Hydrogen in a lens-shaped cavity and an electric field

Hard paraboloids keep an electron to r + z < 2 and r − z < 4, with H = −½∇² − 1/r + z, in atomic units. Enclose E, the lowest level with L_z = 1, in the 3D continuum.

Bounds are rounded outwards (lower ones down, upper ones up), as are the least and greatest ratios before they are added. Gaps come from the printed numbers.

The cavity runs from z = −2 to 1, so the free atom gives E ≥ −0.125 − 2.

With ξ = r + z, η = r − z and ψ = (x + iy) f(ξ)g(η), r(H − ε)ψ/ψ = α(ξ) + β(η) − 1, where
  αf = −ξf″ − 2f′ + (0.25ξ² − ½εξ)f,
  βg = −ηg″ − 2g′ + (−0.25η² − ½εη)g.
For positive f and g that vanish at the wall, min α + min β ≥ 1 proves E ≥ ε, and max α + max β ≤ 1 proves E ≤ ε, since (H − ε)ψ/ψ then has one sign (Barta). Put ξ = 2t in f and η = 4t in g, with derivatives in t from now on. When a quotient's numerator and denominator are expanded in t^j(1 − t)^(n − j), it is a weighted mean of the ratios of their coefficients.

At ε = 0.8:
  αf = −½t f″ − f′ − (0.8t − t²)f, and a finite α needs f″(1) = −2f′(1),
  f = (1 − t)(12 − 8t − t² + 3t³ − t⁴) = 12 − 20t + 7t² + 4t³ − 4t⁴ + t⁵,
  α = (20 − 10.6t − 6.6t² + 7.8t³ − 3.4t⁴ + 3.8t⁵ − t⁶)/(12 − 8t − t² + 3t³ − t⁴),
  with ratios 20/12 ≈ 1.667, 109.4/64 ≈ 1.709, 240.4/139 ≈ 1.729, 275.4/159 ≈ 1.732, 174.4/102 ≈ 1.710, 61/35 ≈ 1.743, 10/5 ≈ 2.000.
  βg = −0.25t g″ − 0.5g′ − (1.6t + 4t²)g, and a finite β needs g″(1) = −2g′(1),
  g = (1 − t)(3 + 6t + 5t² − 4t³ − 7t⁵ + 4t⁶) = 3 + 3t − t² − 9t³ + 4t⁴ − 7t⁵ + 11t⁶ − 4t⁷,
  β = (−1.5 − 4.8t + 5.4t² − 25t³ + 45.9t⁴ − 40t⁵ + 11.2t⁶ + 21.6t⁷ − 16t⁸)/(3 + 6t + 5t² − 4t³ − 7t⁵ + 4t⁶),
  with ratios −1.5/3 ≈ −0.500, −16.8/30 ≈ −0.560, −70.2/131 ≈ −0.536, −177.4/320 ≈ −0.554, −271.1/475 ≈ −0.571, −250.4/431 ≈ −0.581, −145.2/228 ≈ −0.637, −30.6/63 ≈ −0.486, −3.2/7 ≈ −0.457.
Since 1.66 − 0.64 > 1, E ≥ 0.8.

At ε = 1.1:
  αf = −½t f″ − f′ − (1.1t − t²)f,
  f = (1 − t)(5 − 4t + t²) = 5 − 9t + 5t² − t³,
  α = (9 − 11.5t + 9.4t² − 5.1t³ + t⁴)/(5 − 4t + t²),
  with ratios 9/5 ≈ 1.8000, 24.5/16 ≈ 1.5313, 28.9/19 ≈ 1.5211, 15.2/10 ≈ 1.5200, 2.8/2 ≈ 1.4000.
  βg = −0.25t g″ − 0.5g′ − (2.2t + 4t²)g,
  g = (1 − t)(1 + 3t + 2t² − t³ − t⁴ − 3t⁵ + 2t⁶) = 1 + 2t − t² − 3t³ − 2t⁵ + 5t⁶ − 2t⁷,
  β = (−1 − 1.7t − 1.1t² − 6.9t³ + 18.7t⁴ − 21.8t⁵ + 10.6t⁶ + 7.6t⁷ − 8t⁸)/(1 + 3t + 2t² − t³ − t⁴ − 3t⁵ + 2t⁶),
  with ratios −1/1 ≈ −1.0000, −9.7/11 ≈ −0.8818, −41/51 ≈ −0.8039, −105.2/130 ≈ −0.8092, −161.8/199 ≈ −0.8131, −153.5/184 ≈ −0.8342, −91.8/98 ≈ −0.9367, −22.8/27 ≈ −0.8444, −3.6/3 ≈ −1.2000.
Since 1.800 − 0.803 < 1, E ≤ 1.1.

Polynomials fitted to flatten α and β do better, and are checked exactly. Numerical solutions guide the fits and each ε. The ranges are taken at ε ≈ E, and gaps are relative to the rise 1.04 above the free level. Degree 2 gave no enclosure.
degree | range of α | range of β | lower | upper | relative gap | seconds
3 | 0.14 | 1.9 | −0.3 | 2.0 | 2.2 | 0.2
4 | 0.074 | 0.52 | 0.71 | 1.22 | 0.49 | 0.1
6 | 3.4e-4 | 0.033 | 0.902 | 0.929 | 0.026 | 0.1
8 | 5.3e-6 | 0.0021 | 0.9150 | 0.9167 | 0.0016 | 0.2
11 | 2.1e-9 | 6.9e-6 | 0.9158672 | 0.9158727 | 5.3e-6 | 0.2
15 | 1.7e-14 | 6.5e-10 | 0.91586996428 | 0.91586996479 | 4.9e-10 | 0.2
α and β approach the separation constants 1.675 and −0.675 (uncertified).

Varying the coefficient of z:
coefficient of z | lower | upper
−1 | 2.09923 | 2.09924
0 | 1.57830 | 1.57831
1 | 0.91586 | 0.91587
2 | 0.13018 | 0.13019
E is concave in that coefficient, so at 1 the chords give −0.79 ≤ ⟨z⟩ ≤ −0.66.